Vibrational levels v = 0 to 4 of ⁸⁶Sr⁸¹Br

The ²Σ⁺ state of ⁸⁶Sr⁸¹Br, not rotating and with electron spin ignored, is modelled in cm⁻¹ on the whole line by

H = −0.5826 d²/dx² + V, V = 18170y² + 800y³ + 1300y⁴ − 900y⁵, y = 1 − e⁻ˣ < 1.

Here x = 1.2(r − 2.788) for a bond length r in Å, and the reduced mass 41.669 u gives the kinetic coefficient K = 0.5826. V was fitted to CCSD(T)/def2-TZVPP energies from 2.52 to 3.12 Å (rms error 1 cm⁻¹ about its unrounded minimum) and made to keep a single well outside that range; the rounded numbers define H.

Enclose the eigenvalues E₀ < … < E₄. Could a single Morse curve have these 5 levels? All claims are about this model, not about experiment.

Bounds, including derived ones and any figure marked "at least", are rounded outwards (lower ones down, upper ones up). Unless stated otherwise, widths and differences come from the printed numbers.

A lower bound on E₄ from a trial function needs one on E₅ first. The Morse curve M = 18200(y + 0.0009)² − 3 lies under V, since V − M ≈ 2.985 − 32.76y − 30y² + 800y³ + 1300y⁴ − 900y⁵ is never negative for y ≤ 1 (Sturm's theorem). Its levels, 206.1302(v + ½) − 0.5826(v + ½)² − 3, are lower bounds by the min–max principle: E₀ ≥ 99.9, E₁ ≥ 304.8, E₂ ≥ 508.6, E₃ ≥ 711.3, E₄ ≥ 912.7 and E₅ ≥ 1113.0.

As trial functions take φ_v = exp(−(176.61 − v)x − 177e⁻ˣ) L_v^(353.22 − 2v)(354e⁻ˣ), with L a Laguerre polynomial. They are the eigenfunctions of a Morse curve close to 18252(y + 0.000621)², and their mean energies ε and variances σ² are rational. Kato's inequalities, ε − σ²/(β − ε) ≤ E_v ≤ ε + σ²/(ε − α) for E_(v−1) ≤ α < ε < β ≤ E_(v+1), pass each level's best bound so far to its neighbour. Going down, the first step is 916.16041 − 3.9513/(1113.0 − 916.16041) for E₄. Going up from E₀ ≤ 102.7828, the first step is 307.58452 + 1.701/204.80172 for E₁.

v | ε | σ² | lower | upper
0 | 102.78272 | 0.8741 | 102.7784 | 102.7828
1 | 307.58452 | 1.701 | 307.5761 | 307.5929
2 | 511.41706 | 1.527 | 511.4095 | 511.4246
3 | 714.27684 | 1.799 | 714.2679 | 714.2858
4 | 916.16041 | 3.9513 | 916.1403 | 916.1800

Lehmann's method uses all functions at once: if (H − λ)(H − 1113.0) is negative on a j-dimensional space, at least j levels lie between λ and 1113.0, and as at most 5 lie below that, E_(5−j) > λ. Take exp(−(172.61 + k)x − 177e⁻ˣ) for k = 0, …, N − 1, which span φ₀ to φ₄ at N = 5. With Ritz values from above, the widths, in parts per million of the fundamental (204.8 cm⁻¹), are as follows. The first row is the table above, and the others are taken before rounding. Only the first row's time includes optimizing the exponents.

functions | E₀ | E₁ | E₂ | E₃ | E₄ | time
one each | 21 | 82 | 74 | 87 | 190 | 500 ms
N = 5 | <0.001 | 0.061 | 6.7 | 18 | 87 | 7 ms
N = 9 | <0.001 | <0.001 | <0.001 | <0.001 | 0.056 | 9 ms
N = 13 | <0.001 | <0.001 | <0.001 | <0.001 | <0.001 | 10 ms

For v = 1 and 2, ε is provably below E_v (by up to 0.00088), so the mean alone would have been a false upper bound. The best of these enclosures for ⁸⁶Sr⁸¹Br, rounded outwards, are:

v | E_v | E_v − 2E_(v−1) + E_(v−2)
0 | [102.77883, 102.77884] | –
1 | [307.58478, 307.58479] | –
2 | [511.41794, 511.41795] | [−0.97281, −0.97277]
3 | [714.27480, 714.27481] | [−0.97632, −0.97628]
4 | [916.15189, 916.15190] | [−0.97979, −0.97975]

A Morse spectrum has equal second differences, so these levels are not one. Extrapolating it from the lowest three gives 6E₂ − 8E₁ + 3E₀ for v = 4. That lies in [916.16581, 916.16598], and is too high by at least 0.013 cm⁻¹.

Gaps and ratios use the printed bounds unless stated. Intermediate decimals and uncertified values are each rounded from full precision.